Lower bounds from smaller clusters, for charges (−1, −1, +2, +1, −1) of masses (5, 5, 1.5, 1.5, 1) in a plane

Five point charges move in a continuous plane, with H = Σ pᵢ²/2mᵢ + Σᵢ<ⱼ qᵢqⱼ/rᵢⱼ and ħ = 1. Particles 1 to 5 have charges −1, −1, +2, +1, −1 and masses 5, 5, 1.5, 1.5, 1. E is the bottom of the spectrum, at zero total momentum, with identical particles symmetric in space. Labels such as 13 name groups of particles. Bound E by splitting H.

Bounds are rounded outwards (lower ones down, upper ones up). Gaps, and percentages of them, come from the printed numbers.

If H is split into pieces, E is at least the sum of their ground energies. An attraction −g/r with kinetic energy νk²/2, where the momentum k is conjugate to the separation, has the ground energy −2g²/ν. An isolated pair has ν = 1/mᵢ + 1/mⱼ:
attracting pairs | g | ν | energy alone
13, 23 | 2 | 13/15 | −9.231
14, 24 | 1 | 13/15 | −30/13
35 | 2 | 5/3 | −4.8
45 | 1 | 5/3 | −1.2

Drop the repulsions (12, 15, 25, 34) and divide each particle's kinetic energy equally among its attractions. Rounded down, the pairs get ν₁₃ = ν₁₄ = ν₂₃ = ν₂₄ = 0.3222; ν₃₅ = ν₄₅ = 13/18, so E ≥ −2[2 × 4/0.3222 + 2 × 1/0.3222 + 4/(13/18) + 1/(13/18)] ≥ −75.920. Better, particle 1 gives all to 13; 2 gives all to 23; 3 gives 0.5 to 13 and 0.5 to 23; 4 gives 0.5 to 14 and 0.5 to 24; 5 gives 0.67 to 35 and 0.33 to 45. Then ν₁₃ = ν₂₃ = 8/15; ν₁₄ = ν₂₄ = 1/3; ν₃₅ = 0.67; ν₄₅ = 0.33, and E ≥ −2[2 × 4/(8/15) + 2 × 1/(1/3) + 4/0.67 + 1/0.33] ≥ −60.001.

At zero total momentum p₁ can be eliminated, and any combination Σcₙpₙ with cⱼ − cᵢ = 1 (and c₁ = 0) is conjugate to the separation of i and j. A semidefinite program picks
k₁₃ = 0.506p₂ + p₃ + 0.344p₄ + 0.495p₅, ν₁₃ = 0.652
k₁₄ = 0.271p₂ + 0.184p₃ + p₄ + 0.313p₅, ν₁₄ = 0.446
k₂₃ = −0.506p₂ + 0.494p₃ − 0.162p₄ − 0.011p₅, ν₂₃ = 0.652
k₂₄ = −0.271p₂ − 0.087p₃ + 0.729p₄ + 0.042p₅, ν₂₄ = 0.446
k₃₅ = −0.177p₃ + 0.084p₄ + 0.823p₅, ν₃₅ = 1.101
k₄₅ = 0.043p₃ − 0.363p₄ + 0.637p₅, ν₄₅ = 0.614
To three decimals, Σνk² is 0.399p₂² + 0.865p₃² + 0.866p₄² + 1.199p₅² + 0.399p₂·p₃ + 0.399p₂·p₄ + 0.399p₂·p₅ + 0.4p₃·p₄ + 0.399p₃·p₅ + 0.399p₄·p₅, and twice the kinetic energy is 0.4p₂² + 0.867p₃² + 0.867p₄² + 1.2p₅² + 0.4p₂·p₃ + 0.4p₂·p₄ + 0.4p₂·p₅ + 0.4p₃·p₄ + 0.4p₃·p₅ + 0.4p₄·p₅. Unrounded, the latter minus the former is positive semidefinite. So E ≥ −2[2 × 4/0.652 + 2 × 1/0.446 + 4/1.101 + 1/0.614] ≥ −44.032.

A triple can also keep part of a repulsion. Each takes a positive part of the kinetic form, which fixes its three ν (rounded here, with their shares of the isolated values; the rest of each is spent in triples that lack that pair). Its energy is at least inf (hφ)/φ for its Hamiltonian h and any φ > 0 (Barta). Here log φ is a polynomial of 255 terms in compactified distances, and Bernstein expansions verify the infimum. With optimized shares:
134 (and likewise 234): potential −0.58/r₁₃ − 0.85/r₁₄ + 0.89/r₃₄, with ν₁₃ = 0.2185 (25%), ν₁₄ = 0.4445 (51%), ν₃₄ = 0.1539 (12%). Its pair 14 alone would have −3.251, and the triple is above −3.3098.
123: potential −0.96/r₁₃ − 0.96/r₂₃ + 1/r₁₂, with ν₁₃ = 0.4002 (46%), ν₂₃ = 0.4002 (46%), ν₁₂ = 0.0572 (14%). Its pair 13 alone would have −4.606, and the triple is above −5.5575.
135 (and likewise 235): potential −0.46/r₁₃ − 0.88/r₃₅ + 0.79/r₁₅, with ν₁₃ = 0.1800 (21%), ν₃₅ = 0.5818 (35%), ν₁₅ = 0.2040 (17%). Its pair 35 alone would have −2.662, and the triple is above −2.7025.
145 (and likewise 245): potential −0.15/r₁₄ − 0.325/r₄₅ + 0.21/r₁₅, with ν₁₄ = 0.1138 (13%), ν₄₅ = 0.3128 (19%), ν₁₅ = 0.0649 (5.4%). Its pair 45 alone would have −0.6754, and the triple is above −0.7009.
345: potential −0.24/r₃₅ − 0.35/r₄₅ + 0.22/r₃₄, with ν₃₅ = 0.2509 (15%), ν₄₅ = 0.3914 (23%), ν₃₄ = 0.0267 (2.0%). Its pair 45 alone would have −0.6260, and the triple is above −0.9009, by a smaller φ of 71 terms.
No attraction goes to 124. So E ≥ −2 × 3.3098 − 5.5575 − 2 × 2.7025 − 2 × 0.7009 − 0.9009 ≥ −19.885.

From above, 300 correlated Gaussians give E ≤ −16.158, in ball arithmetic. Relative to that energy:
pieces | E ≥ | gap | seconds
pairs, equal shares | −75.920 | 370% | –
pairs, tuned shares | −60.001 | 271% | –
pairs, mixed momenta | −44.032 | 173% | 0.03
triples | −19.885 | 23% | 430
Thus −19.885 ≤ E ≤ −16.158, from the row for triples. Triples close 87% of the gap that pairs leave.

The rest is uncertified. The triples' own trial energies add up to −19.550, so up to about 9.0% of their gap comes from bounding them, and the rest from the splitting. With the repulsions dropped, the best triples would give about −41.7. In the Gaussian state the repulsion is 4.92 (12), 3.90 (15, 25) and 4.14 (34), or 46% of the pairs' gap of 27.874. Each triple's mean in that state exceeds its bound. The last column is the loss, relative to |E|, of the best splitting without that triple and its copies.
triple | mean | excess, over all copies | loss without it
134 (×2) | −2.7461 | 1.1274 | 26%
123 | −4.8565 | 0.7010 | 31%
135 (×2) | −2.1793 | 1.0464 | 23%
145 (×2) | −0.4405 | 0.5208 | 1.9%
345 | −0.5700 | 0.3309 | 0.60%

The relaxations' optimal ⟨1/r⟩, beside the Gaussian state's:
pairs | coupling | pairs' optimum | triples' optimum | Gaussians
12 | +1 | dropped | 3.4 | 4.92
13, 23 | −2 | 12.3 | 7.5 | 8.25
14, 24 | −1 | 8.97 | 4.5 | 2.57
15, 25 | +1 | dropped | 1.8 | 1.95
34 | +2 | dropped | 1.9 | 2.07
35 | −2 | 7.27 | 3.7 | 2.32
45 | −1 | 6.51 | 3.3 | 2.45